Is the CCSD density matrix that of any state? HCAs with C–As at 2 Å, (10e, 9o)

The model geometry is linear, with these bond lengths in Å: C–As 1.64; C–H 1.09. From there C–As is set to 2 Å, the pieces moving rigidly. H is the Coulomb Hamiltonian of 10 electrons in the 9 natural orbitals of a ¹A₁ CASSCF/cc-pVDZ solution, with 15 inner orbitals (8 a₁, 1 a₂, 3 b₁, 3 b₂) kept full. This finite model is defined by its integrals in double precision, and its lower bounds say nothing about the continuum.

Orbitals (C2v labels; main atomic weights):
1 (a₁): As 4sσ
2 (a₁): σ(C–H); H 1s 41%, C 2s 31%
3 (a₁): σ(C–As); As 4p 42%, C 2s 28%
4 (b₁), 5 (b₂): π(C–As); As 4p 55%, C 2p 45%
6 (b₁), 7 (b₂): π*(C–As); C 2p 55%, As 4p 45%
8 (a₁): σ*(C–As); As 4p 52%, C 2s 28%
9 (a₁): σ*(C–H); H 1s 52%, C 2p 34%

The determinant Φ with occupations |222220000⟩ lies at −2272.4470 hartree. E is H's lowest singlet eigenvalue, in millihartree (mEh) from there, and −E will be called the correlation energy. Which positivity conditions do the CCSD moments break, and does that take the CCSD energy below E?

Energy bounds are rounded outwards (lower ones down, upper ones up), and the Hartree–Fock, MP2, CCSD and CCSD(T) energies towards E. The bounds' gaps, and the percentages that follow, come from the printed numbers.

⟨H⟩ is linear in the one- and two-electron density matrices (the moments), so its minimum under conditions that every state obeys is a lower bound, here certified in interval arithmetic. The minimizing moments are called the optimum. With annihilators a, occupations n = a†a and their total N, ⟨B†B⟩ ≥ 0 for any linear combination B of monomials aa (D), a†a† (Q) or a†a (G). For aaa (T1) or a†aa (T2), the three-electron terms cancel in ⟨B†B + BB†⟩ ≥ 0. The moments are spin-invariant, and obey the sum rules ⟨X(N − 10)⟩ = ⟨XS_z⟩ = 0 for X = 1 or a†a.

Full CI (1,436 ¹A₁ functions) gives a state Ψ with the leading weights |222220000⟩ 0.786, |222022000⟩ 0.048, |222200200⟩ 0.048, |222111100⟩ 0.043, |221121010⟩ 0.013, |221210110⟩ 0.013. Ψ proves E ≤ −184.86 and is numerically exact, so a lower bound's gap to that is its own slack. MP2, CCSD (iterated from the CISD amplitudes) and CCSD(T) are floating-point values for the same H, on the restricted Hartree–Fock solution that Φ relaxes to. Its HOMO–LUMO gap is 0.38 hartree. In mEh from Φ, it lies at −2.47, MP2 at −185.34, CCSD at −177.61 and CCSD(T) at −180.91.

The CCSD moments are symmetrized matrix elements between its left (Λ) and right states. They obey the sum rules and give its energy, but since the two states differ, squares need not be positive. Like the optima, they are uncertified. In this selection, n with no arrow counts both spins, and S is an orbital's spin.
rounded mean of | Ψ | CCSD | DQG+T1+T2 | DQG
n₁ | 1.994 | 1.995 | 1.993 | 1.985
n₂ | 1.975 | 1.977 | 1.974 | 1.964
n₃ | 1.941 | 1.948 | 1.939 | 1.931
n₄, n₅ | 1.809 | 1.817 | 1.801 | 1.804
n₆, n₇ | 0.195 | 0.186 | 0.204 | 0.205
n₈ | 0.060 | 0.054 | 0.063 | 0.070
n₉ | 0.021 | 0.020 | 0.022 | 0.031
a†₆↑a†₆↓a₄↓a₄↑ | −0.228 | −0.229 | −0.229 | −0.226
a†₈↑a†₈↓a₃↓a₃↑ | −0.083 | −0.081 | −0.084 | −0.088
a†₉↑a†₉↓a₂↓a₂↑ | −0.071 | −0.071 | −0.072 | −0.091
S₄·S₅ | −0.031 | −0.037 | −0.035 | −0.041
S₄·S₆ | −0.015 | −0.006 | −0.014 | −0.025

An eigenvalue is the least value of a condition's mean square over B with coefficients of norm 1. For the CCSD moments:
condition | eigenvalue | its operator B
D | −0.0028 | 0.69 a₇↓a₆↑ − 0.69 a₇↑a₆↓ − 0.17 a₅↓a₄↑ + 0.17 a₅↑a₄↓ + …
Q | −0.0029 | 0.69 a†₄↑a†₅↓ − 0.69 a†₄↓a†₅↑ − 0.17 a†₆↑a†₇↓ + 0.17 a†₆↓a†₇↑ + …
G | −0.0029 | 0.49 a†₄↑a₇↑ + 0.49 a†₄↓a₇↓ − 0.49 a†₅↑a₆↑ − 0.49 a†₅↓a₆↓ + …
T1 | −0.0022 | 0.68 a₇↓a₆↑a₁↑ − 0.68 a₇↑a₆↓a₁↑ − 0.16 a₅↓a₄↑a₁↑ + 0.16 a₅↑a₄↓a₁↑ + …
T2 | −0.0050 | 0.43 n₇↓a₅↑ + 0.41 n₇↑a₅↑ − 0.33 a†₅↓a₇↓a₇↑ − 0.26 n₅↓a₅↑ − 0.25 a†₆↓a₇↓a₄↑ + …

CCSD violates D, for example on orbitals 4, 5 [π(C–As)] and 6, 7 [π*(C–As)]. Take B₁ = a₅↓a₄↑, B₂ = a₅↑a₄↓ and B₃ = a₇↓a₆↑.
rounded mean of | Ψ | CCSD
B₁†B₁ = n₄↑n₅↓ | 0.8426 | 0.8408
B₂†B₂ = n₄↓n₅↑ | 0.8426 | 0.8408
B₃†B₃ = n₆↑n₇↓ | 0.0342 | 0.0239
B₁†B₂ = a†₄↑a†₅↓a₅↑a₄↓ | −0.0210 | −0.0244
B₁†B₃ = a†₄↑a†₅↓a₇↓a₆↑ | 0.1183 | 0.1063
B₂†B₃ = a†₄↓a†₅↑a₇↓a₆↑ | −0.0916 | −0.1043
For B = B₁ − B₂ − 8B₃, the last column gives ⟨B†B⟩ = 0.8408 + 0.8408 + 64×0.0239 + 2×0.0244 − 16×0.1063 − 16×0.1043 = −0.1096, against 0.5576 in Ψ.

CCSD violates Q, for example on orbitals 4 [π(C–As)] and 6 [π*(C–As)]. Take B₁ = a†₆↑a†₆↓ and B₂ = a†₄↑a†₄↓.
rounded mean of | Ψ | CCSD
B₁†B₁ = (1−n₆↑)(1−n₆↓) = 1 − n₆↑ − n₆↓ + n₆↑n₆↓ | 0.8699 | 0.8737
B₂†B₂ = (1−n₄↑)(1−n₄↓) = 1 − n₄↑ − n₄↓ + n₄↑n₄↓ | 0.0632 | 0.0582
B₁†B₂ = a₆↓a₆↑a†₄↑a†₄↓ = a†₄↑a†₄↓a₆↓a₆↑ | −0.2277 | −0.2287
In the last column the cross term's size exceeds the Cauchy–Schwarz limit √(0.8737×0.0582) = 0.2255. For B = B₁ + 4B₂, ⟨B†B⟩ = 0.8737 + 16×0.0582 − 8×0.2287 = −0.0247, against 0.0595 in Ψ.

CCSD violates G, for example on orbitals 4, 5 [π(C–As)] and 6, 7 [π*(C–As)]. Take B₁ = a†₆↓a₅↓ and B₂ = a†₄↑a₇↑.
rounded mean of | Ψ | CCSD
B₁†B₁ = n₅↓(1−n₆↓) = n₅↓ − n₅↓n₆↓ | 0.8285 | 0.8270
B₂†B₂ = (1−n₄↑)n₇↑ = n₇↑ − n₄↑n₇↑ | 0.0217 | 0.0114
B₁†B₂ = a†₅↓a₆↓a†₄↑a₇↑ = −a†₄↑a†₅↓a₇↑a₆↓ | 0.0916 | 0.1043
In the last column the cross term's size exceeds the Cauchy–Schwarz limit √(0.8270×0.0114) = 0.0971. For B = B₁ − 7B₂, ⟨B†B⟩ = 0.8270 + 49×0.0114 − 14×0.1043 = −0.0746, against 0.6094 in Ψ.

CCSD violates T1, for example on orbitals 1 [As 4sσ], 4, 5 [π(C–As)] and 6, 7 [π*(C–As)]. Take B₁ = a₄↓a₄↑a₁↑, B₂ = a₅↓a₅↑a₁↑, B₃ = a₇↓a₇↑a₁↑ and B₄ = a₆↓a₆↑a₁↑ (braces are anticommutators).
rounded mean of | Ψ | CCSD
{B₁†, B₁} = n₁↑n₄↑n₄↓ + (1−n₁↑)(1−n₄↑)(1−n₄↓) = 1 − n₁↑ − n₄↑ − n₄↓ + n₁↑n₄↑ + n₁↑n₄↓ + n₄↑n₄↓ | 0.8696 | 0.8730
{B₂†, B₂} = n₁↑n₅↑n₅↓ + (1−n₁↑)(1−n₅↑)(1−n₅↓) | 0.8696 | 0.8730
{B₃†, B₃} = n₁↑n₇↑n₇↓ + (1−n₁↑)(1−n₇↑)(1−n₇↓) | 0.0662 | 0.0608
{B₄†, B₄} = n₁↑n₆↑n₆↓ + (1−n₁↑)(1−n₆↑)(1−n₆↓) | 0.0662 | 0.0608
{B₁†, B₂} = [n₁↑ + (1−n₁↑)]a†₄↑a†₄↓a₅↓a₅↑ = a†₄↑a†₄↓a₅↓a₅↑ | 0.0084 | 0.0099
{B₁†, B₃} = [n₁↑ + (1−n₁↑)]a†₄↑a†₄↓a₇↓a₇↑ = a†₄↑a†₄↓a₇↓a₇↑ | −0.0178 | −0.0181
{B₁†, B₄} = [n₁↑ + (1−n₁↑)]a†₄↑a†₄↓a₆↓a₆↑ = a†₄↑a†₄↓a₆↓a₆↑ | −0.2277 | −0.2287
{B₂†, B₃} = [n₁↑ + (1−n₁↑)]a†₅↑a†₅↓a₇↓a₇↑ = a†₅↑a†₅↓a₇↓a₇↑ | −0.2277 | −0.2287
{B₂†, B₄} = [n₁↑ + (1−n₁↑)]a†₅↑a†₅↓a₆↓a₆↑ = a†₅↑a†₅↓a₆↓a₆↑ | −0.0178 | −0.0181
{B₃†, B₄} = [n₁↑ + (1−n₁↑)]a†₇↑a†₇↓a₆↓a₆↑ = a†₇↑a†₇↓a₆↓a₆↑ | 0.0101 | 0.0113
For B = B₁ − B₂ − 4B₃ + 4B₄, the last column gives ⟨B†B + BB†⟩ = 0.8730 + 0.8730 + 16×0.0608 + 16×0.0608 − 2×0.0099 + 8×0.0181 − 8×0.2287 − 8×0.2287 + 8×0.0181 − 32×0.0113 = −0.0594, against 0.1592 in Ψ.

CCSD violates T2, for example on orbitals 1 [As 4sσ], 4, 5 [π(C–As)] and 6, 7 [π*(C–As)]. Take B₁ = a†₇↓a₄↓a₁↑, B₂ = a†₆↓a₅↓a₁↑ and B₃ = a†₄↑a₇↑a₁↑.
rounded mean of | Ψ | CCSD
{B₁†, B₁} = n₁↑n₄↓(1−n₇↓) + (1−n₁↑)(1−n₄↓)n₇↓ = n₇↓ + n₁↑n₄↓ − n₁↑n₇↓ − n₄↓n₇↓ | 0.8268 | 0.8252
{B₂†, B₂} = n₁↑n₅↓(1−n₆↓) + (1−n₁↑)(1−n₅↓)n₆↓ | 0.8268 | 0.8252
{B₃†, B₃} = n₁↑(1−n₄↑)n₇↑ + (1−n₁↑)n₄↑(1−n₇↑) | 0.0233 | 0.0130
{B₁†, B₂} = −[n₁↑ + (1−n₁↑)]a†₄↓a†₆↓a₇↓a₅↓ = −a†₄↓a†₆↓a₇↓a₅↓ | −0.0032 | −0.0043
{B₁†, B₃} = [n₁↑ + (1−n₁↑)]a†₄↑a†₄↓a₇↓a₇↑ = a†₄↑a†₄↓a₇↓a₇↑ | −0.0178 | −0.0181
{B₂†, B₃} = −[n₁↑ + (1−n₁↑)]a†₄↑a†₅↓a₇↑a₆↓ = −a†₄↑a†₅↓a₇↑a₆↓ | 0.0916 | 0.1043
For B = B₁ − 4B₂ + 30B₃, the last column gives ⟨B†B + BB†⟩ = 0.8252 + 16×0.8252 + 900×0.0130 + 8×0.0043 − 60×0.0181 − 240×0.1043 = −0.3552, against 11.9992 in Ψ.

The lower bounds L are:
conditions | L | gap over −E | seconds
DQ | −1404.35 | 660% | 0.1
DQG | −212.59 | 15% | 0.2
DQG+T1 | −198.85 | 7.6% | 0.5
DQG+T1+T2 | −187.77 | 1.6% | 3.5
Each comes with an identity ⟨H⟩ − L = a sum of squares, which holds for any moments that obey the sum rules. Split by condition, the certificates found give, in mEh:
certificate | moments | D | Q | G | T1 | T2 | rounding | ⟨H⟩ − L
DQ | Ψ | 108.75 | 1110.73 | – | – | – | 0.01 | 1219.49
DQ | CCSD | 106.91 | 1119.83 | – | – | – | 0.00 | 1226.74
DQG | Ψ | 1.95 | 5.48 | 20.29 | – | – | 0.01 | 27.73
DQG | CCSD | 1.72 | 5.40 | 27.86 | – | – | 0.00 | 34.98
DQG+T1 | Ψ | 0.07 | 1.44 | 5.59 | 6.88 | – | 0.01 | 13.99
DQG+T1 | CCSD | 0.09 | 1.31 | 14.23 | 5.60 | – | 0.01 | 21.24
DQG+T1+T2 | Ψ | 0.01 | 0.05 | 0.59 | 0.00 | 2.25 | 0.01 | 2.91
DQG+T1+T2 | CCSD | 0.01 | 0.14 | 3.61 | 0.00 | 6.40 | 0.00 | 10.16

CCSD is at least 7.25 mEh above E (about 3.9% of −E), although no state has its moments. CCSD(T) is at least 3.95 mEh above E (about 2.1% of −E). MP2 lies within the last pair of printed bounds, which do not say on which side of E it is.